H₄³⁺ as an irregular cluster: a lower bound from the local energy, built term by term

An electron moves around these fixed nuclei, with positions (x, y, z) in bohr:
  1: charge 1 at (−0.7, −0.2, 0.9)
  2: charge 1 at (−3.3, −0.4, −0.5)
  3: charge 1 at (1.2, 2.1, −0.2)
  4: charge 1 at (2.7, −1.5, −0.2)
E is the ground-state energy. In atomic units, without the constant repulsion between the nuclei, H = −∇²/2 + V, where V is the sum over the nuclei of −(charge)/(distance from the nucleus). Write Δ for ∇².
A variational calculation with many Gaussians gives E ≈ −1.4628 (computed). The task is to prove a lower bound without a basis set.

Terms that are alike share a coefficient, and are written as sums:
  Σ_A is over nucleus 1
  Σ_B is over nucleus 2
  Σ_C is over nucleus 3
  Σ_D is over nucleus 4
  Σ_K is over the pair (1, 2), 3.0 apart
  Σ_L is over the pair (1, 3), 3.2 apart
  Σ_M is over the pair (1, 4), 3.8 apart
  Σ_N is over the pair (3, 4), 3.9 apart
Inside a sum, a is the electron's distance from the first nucleus and b from the second. So |∇a| = 1 and Δa = 2/a, and c = ∇a·∇b is the cosine of the angle between the directions to the two nuclei. Also r² = x² + y² + z².

The local energy of φ = exp(−S) is
  W = Hφ/φ = V + ΔS/2 − |∇S|²/2.
For any state ψ, integration by parts gives ⟨ψ|H − W|ψ⟩ = ∫|∇ψ − ψ∇φ/φ|²/2 ≥ 0, so E ≥ inf W (Barta's inequality). Here S must be finite inside the region. It may have cusps, but no kink across a surface, which would add a delta function to W. W is concave in the coefficients of S, so optimizing them is a convex problem with one constraint for each configuration, and only a few constraints are active. Adding a multiple of f to S changes W at the rate Δf/2 − ∇S·∇f. It can raise the best bound by at most its coefficient times the sum of these rates, weighted by the active constraints' Lagrange multipliers. Limits are for ε → 0⁺. Where W diverges, the constraint is that its leading coefficient is not negative, and the rates are those of that coefficient. The rates use the printed coefficients. Multipliers and optimized values are only computed. The multipliers add up to 1, apart from those where W diverges, and negligible ones are left out. “Proved” means that W ≥ the bound was verified for all configurations by interval arithmetic on boxes, with 1/r as a coordinate far away, and with each pole bounded through its coefficient. Proved bounds are rounded down, and the gaps and their percentages come from the bounds and E as printed.

Start with S = α Σ_A(a) + β Σ_B(a) + γ Σ_C(a) + δ Σ_D(a), a product of orbitals on all the nuclei. W's poles at the nuclei must not be negative, so α ≥ 1, β ≥ 1, γ ≥ 1 and δ ≥ 1. But far away all the ∇a are parallel, so |∇S|² tends to at least 16, and the best bound is only −8. S needs each cusp only near its own nucleus.

Each new term comes from a scan of simple ones, with additive constants sized from the variational calculation. Every candidate in turn is added, with all the coefficients roughly optimized, and one is picked by how close its bound comes to the computed E, with a penalty for a long formula. The other candidates shown are sampled afterwards, favouring those that gain, but leaving out any that beat it or nearly tie. Pairs of the candidates shown are tried too, though some may be skipped. A pair is kept only if it looks clearly better than those tried that include the term picked and have no tiny coefficient. The search also tries dropping a term that it added earlier, or changing any additive constant in it. These tries are reported only when they are adopted.

Round 1. About 310 candidates are tried for a term ηf, including these:
  f = Σ_N((a − b)²/(a + b)²), Δf = Σ_N(4(a − b)/(a(a + b)²) − 4(a − b)/(b(a + b)²) + 4(1 − c)/(a + b)² − 4(a − b)²/(a(a + b)³) − 4(a − b)²/(b(a + b)³) + 12(1 + c)(a − b)²/(a + b)⁴).
  f = ln(2 Σ_A(exp(−0.8a)) + Σ_B(exp(−0.8a)) + Σ_C(exp(−0.8a)) + Σ_D(exp(−0.8a))).
  f = ln(2 Σ_A(exp(−1.2a)) + Σ_B(exp(−1.2a)) + Σ_C(exp(−1.2a)) + Σ_D(exp(−1.2a))).
  f = Σ_N(1/(a² + b²)), Δf = Σ_N(−12/(a² + b²)² + 8a²/(a² + b²)³ + 8b²/(a² + b²)³ + 16abc/(a² + b²)³).
  f = ln(1.5 Σ_A(exp(−1.2a)) + Σ_B(exp(−1.2a)) + Σ_C(exp(−1.2a)) + Σ_D(exp(−1.2a))).
With all the coefficients optimized again:
  f | best η | bound
  Σ_N((a − b)²/(a + b)²) | −1.7 | −4.99
  ln(2 Σ_A(exp(−0.8a)) + Σ_B(exp(−0.8a)) + Σ_C(exp(−0.8a)) + Σ_D(exp(−0.8a))) | −1.4 | −1.51
  ln(2 Σ_A(exp(−1.2a)) + Σ_B(exp(−1.2a)) + Σ_C(exp(−1.2a)) + Σ_D(exp(−1.2a))) | −0.75 | −1.58
  Σ_N(1/(a² + b²)) | no gain (meaning under about 1% of what is left to gain)
  ln(1.5 Σ_A(exp(−1.2a)) + Σ_B(exp(−1.2a)) + Σ_C(exp(−1.2a)) + Σ_D(exp(−1.2a))) | −0.74 | −1.58
Keep ln(2 Σ_A(exp(−0.8a)) + Σ_B(exp(−0.8a)) + Σ_C(exp(−0.8a)) + Σ_D(exp(−0.8a))), so that S = α Σ_A(a) + β Σ_B(a) + γ Σ_C(a) + δ Σ_D(a) + η ln(2 Σ_A(exp(−0.8a)) + Σ_B(exp(−0.8a)) + Σ_C(exp(−0.8a)) + Σ_D(exp(−0.8a))).
With η = −1.4, δ = 0.07, γ = 0.09, β = 0.08 and α = 0.03, E ≥ −1.516 is proved, which leaves a gap of 0.053 to the computed E.
At the optimum, the active constraints are:
  (1) (0.5, 0.2, −0.4), 1.8 from nucleus 1: multiplier 0.52
  (2) (−1.1, −0.4, 1.5), 0.75 from nucleus 1: multiplier 0.44
  (3) (1.35, 2.36, −0.12), 0.31 from nucleus 3: multiplier 0.04

Round 2. About 300 candidates are tried for a term ζf, including these:
  f = ln(Σ_A(exp(−a)) + Σ_B(exp(−a)) + 0.5 Σ_C(exp(−a)) + Σ_D(exp(−a))).
  f = ln(Σ_A(exp(−0.5a)) + Σ_B(exp(−0.5a)) + Σ_C(exp(−0.5a)) + 0.5 Σ_D(exp(−0.5a))).
  f = Σ_L(ab/(5 + a + b)), Δf = Σ_L(2a/(b(5 + a + b)) + 2b/(a(5 + a + b)) + 2c/(5 + a + b) − 2a(2 + c)/(5 + a + b)² − 2b(2 + c)/(5 + a + b)² + 4ab(1 + c)/(5 + a + b)³).
  f = ln(Σ_A(exp(−1.2a)) + Σ_B(exp(−1.2a)) + 0.5 Σ_C(exp(−1.2a)) + Σ_D(exp(−1.2a))).
  f = Σ_L(ln(a² + b²)), Δf = Σ_L(12/(a² + b²) − 4a²/(a² + b²)² − 4b²/(a² + b²)² − 8abc/(a² + b²)²).
  f = ln(Σ_A(exp(−0.5a)) + Σ_B(exp(−0.5a)) + Σ_C(exp(−0.5a)) + 2 Σ_D(exp(−0.5a))).
One more from the sample is left out, because its weighted sum of rates is unreliable.
With all the coefficients optimized again:
  f | rates at (1), (2), (3) | weighted sum | best ζ | bound
  ln(Σ_A(exp(−a)) + Σ_B(exp(−a)) + 0.5 Σ_C(exp(−a)) + Σ_D(exp(−a))) | 0.185, −0.00833, −1.54 | 0.031 | 0.42 | −1.502
  ln(Σ_A(exp(−0.5a)) + Σ_B(exp(−0.5a)) + Σ_C(exp(−0.5a)) + 0.5 Σ_D(exp(−0.5a))) | −0.015, 0.060, −0.58 | −0.0046 | no gain
  Σ_L(ab/(5 + a + b)) | 0.013, 0.022, 0.72 | 0.045 | 0.031 | −1.514
  ln(Σ_A(exp(−1.2a)) + Σ_B(exp(−1.2a)) + 0.5 Σ_C(exp(−1.2a)) + Σ_D(exp(−1.2a))) | 0.31, −0.049, −2.1 | 0.056 | 0.20 | −1.507
  Σ_L(ln(a² + b²)) | 0.370, −0.413, −0.425 | −0.0063 | no gain
  ln(Σ_A(exp(−0.5a)) + Σ_B(exp(−0.5a)) + Σ_C(exp(−0.5a)) + 2 Σ_D(exp(−0.5a))) | −0.0478, 0.102, −0.443 | 0.0023 | no gain
Keep ln(Σ_A(exp(−a)) + Σ_B(exp(−a)) + 0.5 Σ_C(exp(−a)) + Σ_D(exp(−a))), so that S = α Σ_A(a) + β Σ_B(a) + γ Σ_C(a) + δ Σ_D(a) + η ln(2 Σ_A(exp(−0.8a)) + Σ_B(exp(−0.8a)) + Σ_C(exp(−0.8a)) + Σ_D(exp(−0.8a))) + ζ ln(Σ_A(exp(−a)) + Σ_B(exp(−a)) + 0.5 Σ_C(exp(−a)) + Σ_D(exp(−a))).
With ζ = 0.4, η = −1.98, δ = 0.066, γ = 0.07, β = 0.077 and α = −0.02, E ≥ −1.504 is proved, which leaves a gap of 0.041.
At the optimum, the active constraints are:
  (1) (−0.97, 0.03, 1.64), 0.82 from nucleus 1: multiplier 0.426
  (2) (1.1, 0.1, 0.1), 2.0 from nuclei 1 and 3: multiplier 0.35
  (3) (−0.4, 0.2, −0.6), 1.6 from nucleus 1: multiplier 0.12
  (4) (−3.4, −0.5, −0.1), 0.42 from nucleus 2: multiplier 0.07
  (5) (−2.9, −0.4, 0.3), 0.89 from nucleus 2: multiplier 0.03
  (6) (1.2, 2.3, 0.3), 0.54 from nucleus 3: multiplier 0.004

Round 3. About 300 candidates are tried for a term κf, including these:
  f = Σ_K((a − b)⁴), Δf = Σ_K(8(a − b)³/a − 8(a − b)³/b + 24(1 − c)(a − b)²).
  f = x/√(5 + r²), Δf = 3r²x/((5 + r²)²√(5 + r²)) − 5x/((5 + r²)√(5 + r²)).
  f = Σ_M(1/(5 + ab)), Δf = Σ_M(−2a/(b(5 + ab)²) − 2b/(a(5 + ab)²) − 2c/(5 + ab)² + 2a²/(5 + ab)³ + 2b²/(5 + ab)³ + 4abc/(5 + ab)³).
  f = Σ_A(ln(5 + a)), Δf = Σ_A(2/(a(5 + a)) − 1/(5 + a)²).
  f = Σ_A(ln(0.5 + a)), Δf = Σ_A(2/(a(0.5 + a)) − 1/(0.5 + a)²).
With all the coefficients optimized again:
  f | rates at (1), (2), (3), (4), (5), (6) | weighted sum | best κ | bound
  Σ_K((a − b)⁴) | 30, −4.0, 21, −6.7, 32, −3.5 | 14 | no gain
  x/√(5 + r²) | 0.12, −0.31, 0.040, 0.12, 0.12, −0.038 | −0.041 | −0.039 | −1.502
  Σ_M(1/(5 + ab)) | 0.036, −0.0085, 0.015, 0.0074, 0.0051, 0.011 | 0.015 | 0.39 | −1.498
  Σ_A(ln(5 + a)) | −0.011, −0.0061, −0.036, −0.0097, 0.021, −0.027 | −0.011 | −1.1 | −1.494
  Σ_A(ln(0.5 + a)) | −0.27, −0.069, −0.19, −0.047, 0.015, −0.080 | −0.17 | −0.030 | −1.498
Keep Σ_A(ln(5 + a)), so that S = α Σ_A(a) + β Σ_B(a) + γ Σ_C(a) + δ Σ_D(a) + η ln(2 Σ_A(exp(−0.8a)) + Σ_B(exp(−0.8a)) + Σ_C(exp(−0.8a)) + Σ_D(exp(−0.8a))) + ζ ln(Σ_A(exp(−a)) + Σ_B(exp(−a)) + 0.5 Σ_C(exp(−a)) + Σ_D(exp(−a))) + κ Σ_A(ln(5 + a)).
With κ = −1, ζ = 0.43, η = −2.05, δ = 0.065, γ = 0.07, β = 0.076 and α = 0.117, E ≥ −1.496 is proved, which leaves a gap of 0.033.
At the optimum, the active constraints are:
  (1) (−0.2, 0, −0.8), 1.8 from nucleus 1: multiplier 0.29
  (2) (0.62, −0.01, −0.66), 2.1 from nucleus 1: multiplier 0.25
  (3) (1.4, 2.6, 0.4), 0.81 from nucleus 3: multiplier 0.17
  (4) (−0.84, −0.25, 1.26), 0.39 from nucleus 1: multiplier 0.15
  (5) (−2.9, −0.4, 0.5), 1.1 from nucleus 2: multiplier 0.14

Round 4. About 290 candidates are tried for a term νf, including these:
  f = Σ_N(ln(5 + (a − b)²)), Δf = Σ_N(4(a − b)/(a(5 + (a − b)²)) − 4(a − b)/(b(5 + (a − b)²)) + 4(1 − c)/(5 + (a − b)²) + 8(a − b)²(c − 1)/(5 + (a − b)²)²).
  f = Σ_N(ab/(a + b)), Δf = Σ_N(2a/(b(a + b)) + 2b/(a(a + b)) + 2c/(a + b) − 2a(2 + c)/(a + b)² − 2b(2 + c)/(a + b)² + 4ab(1 + c)/(a + b)³).
  f = Σ_N(1/(5 + ab)), Δf = Σ_N(−2a/(b(5 + ab)²) − 2b/(a(5 + ab)²) − 2c/(5 + ab)² + 2a²/(5 + ab)³ + 2b²/(5 + ab)³ + 4abc/(5 + ab)³).
  f = Σ_B(a²/(1 + a)), Δf = Σ_B(6/(1 + a) − 6a/(1 + a)² + 2a²/(1 + a)³).
  f = Σ_B(a²/(0.5 + a)), Δf = Σ_B(6/(0.5 + a) − 6a/(0.5 + a)² + 2a²/(0.5 + a)³).
  f = Σ_A(a²/(1 + a)), Δf = Σ_A(6/(1 + a) − 6a/(1 + a)² + 2a²/(1 + a)³).
With all the coefficients optimized again:
  f | rates at (1), (2), (3), (4), (5) | weighted sum | best ν | bound
  Σ_N(ln(5 + (a − b)²)) | 0.26, 0.52, −0.28, 0.19, 0.058 | 0.19 | 0.027 | −1.491
  Σ_N(ab/(a + b)) | 0.042, 0.065, −0.12, −0.29, −0.19 | −0.062 | −0.12 | −1.490
  Σ_N(1/(5 + ab)) | −0.000094, −0.0078, 0.037, 0.015, 0.0054 | 0.0073 | 0.35 | −1.493
  Σ_B(a²/(1 + a)) | 0.152, −0.0278, −0.776, 0.0482, 0.600 | −0.0036 | no gain
  Σ_B(a²/(0.5 + a)) | 0.149, −0.0343, −0.791, 0.0400, 0.636 | −0.0048 | no gain
  Σ_A(a²/(1 + a)) | −0.177, −0.101, −0.581, 1.04, 0.0666 | −0.010 | no gain
Keep Σ_N(ab/(a + b)), so that S = α Σ_A(a) + β Σ_B(a) + γ Σ_C(a) + δ Σ_D(a) + η ln(2 Σ_A(exp(−0.8a)) + Σ_B(exp(−0.8a)) + Σ_C(exp(−0.8a)) + Σ_D(exp(−0.8a))) + ζ ln(Σ_A(exp(−a)) + Σ_B(exp(−a)) + 0.5 Σ_C(exp(−a)) + Σ_D(exp(−a))) + κ Σ_A(ln(5 + a)) + ν Σ_N(ab/(a + b)).
With ν = −0.1, κ = −1.2, ζ = 0.44, η = −2.11, δ = 0.076, γ = 0.11, β = 0.08 and α = 0.123, E ≥ −1.492 is proved, which leaves a gap of 0.029.
At the optimum, the active constraints are:
  (1) (−0.26, −0.29, −0.87), 1.8 from nucleus 1: multiplier 0.53
  (2) (1.01, 2.4, 0.42), 0.71 from nucleus 3: multiplier 0.23
  (3) (−0.8, −0.3, 1.2), 0.33 from nucleus 1: multiplier 0.1
  (4) (−2.98, −0.68, 0.55), 1.1 from nucleus 2: multiplier 0.08
  (5) (1.5, −0.6, 0.9), 1.9 from nucleus 4: multiplier 0.06
  (6) (ε − 0.7, −0.2, 0.9), on nucleus 1: εW → α − 0.721η − 0.913ζ + 0.2κ − 1 (to three digits), multiplier 0.054

Round 5. About 290 candidates are tried for a term τf, including these:
  f = Σ_N(1/(a² + b²)).
  f = x²/√(0.5 + r²), Δf = −7x²/((0.5 + r²)√(0.5 + r²)) + 3r²x²/((0.5 + r²)²√(0.5 + r²)) + 2/√(0.5 + r²).
  f = Σ_L(b/(1 + a)), Δf = Σ_L(2/(b(1 + a)) − 2b/(a(1 + a)²) − 2c/(1 + a)² + 2b/(1 + a)³).
  f = √(5 + r²), Δf = 3/√(5 + r²) − r²/((5 + r²)√(5 + r²)).
  f = Σ_M((a − b)³), Δf = Σ_M(−6a²/b + 30a + 6b²/a − 30b − 12ac + 12bc).
  f = ln(0.7 Σ_A(exp(−0.5a)) + Σ_B(exp(−0.5a)) + Σ_C(exp(−0.5a)) + Σ_D(exp(−0.5a))).
  f = ln(0.5 Σ_A(exp(−0.5a)) + Σ_B(exp(−0.5a)) + Σ_C(exp(−0.5a)) + Σ_D(exp(−0.5a))).
With all the coefficients optimized again:
  f | rates at (1), (2), (3), (4), (5), (6) | weighted sum | best τ | bound
  Σ_N(1/(a² + b²)) | 0.0018, 0.021, 0.014, 0.0041, −0.011, 0 | 0.0069 | 0.20 | −1.4892
  x²/√(0.5 + r²) | 0.82, 0.41, 0.19, −0.65, −0.57, 0 | 0.46 | 0.0037 | −1.4892
  Σ_L(b/(1 + a)) | 0.24, 0.10, −3.0, −0.065, 0.078, −3.2 | −0.32 | −0.029 | −1.4859
  √(5 + r²) | 0.26, −0.27, −0.12, −0.24, 0.019, 0 | 0.046 | 0.033 | −1.4892
  Σ_M((a − b)³) | −13, −1.6, 74, 8.6, 3.5, 43 | 3.4 | no gain
  ln(0.7 Σ_A(exp(−0.5a)) + Σ_B(exp(−0.5a)) + Σ_C(exp(−0.5a)) + Σ_D(exp(−0.5a))) | 0.10, −0.024, −0.36, −0.016, −0.017, −0.27 | −0.0054 | no gain
  ln(0.5 Σ_A(exp(−0.5a)) + Σ_B(exp(−0.5a)) + Σ_C(exp(−0.5a)) + Σ_D(exp(−0.5a))) | 0.089, −0.035, −0.27, −0.030, −0.033, −0.23 | −0.0047 | no gain
Keep Σ_L(b/(1 + a)), so that S = α Σ_A(a) + β Σ_B(a) + γ Σ_C(a) + δ Σ_D(a) + η ln(2 Σ_A(exp(−0.8a)) + Σ_B(exp(−0.8a)) + Σ_C(exp(−0.8a)) + Σ_D(exp(−0.8a))) + ζ ln(Σ_A(exp(−a)) + Σ_B(exp(−a)) + 0.5 Σ_C(exp(−a)) + Σ_D(exp(−a))) + κ Σ_A(ln(5 + a)) + ν Σ_N(ab/(a + b)) + τ Σ_L(b/(1 + a)).
With τ = −0.03, ν = −0.12, κ = −2.2, ζ = 0.45, η = −2.14, δ = 0.077, γ = 0.12, β = 0.07 and α = 0.25, E ≥ −1.488 is proved, which leaves a gap of 0.025.

In all, S = 0.25 Σ_A(a) + 0.07 Σ_B(a) + 0.12 Σ_C(a) + 0.077 Σ_D(a) − 2.14 ln(2 Σ_A(exp(−0.8a)) + Σ_B(exp(−0.8a)) + Σ_C(exp(−0.8a)) + Σ_D(exp(−0.8a))) + 0.45 ln(Σ_A(exp(−a)) + Σ_B(exp(−a)) + 0.5 Σ_C(exp(−a)) + Σ_D(exp(−a))) − 2.2 Σ_A(ln(5 + a)) − 0.12 Σ_N(ab/(a + b)) − 0.03 Σ_L(b/(1 + a))
gives E ≥ −1.488. The gap is 1.7% of the binding energy, −E.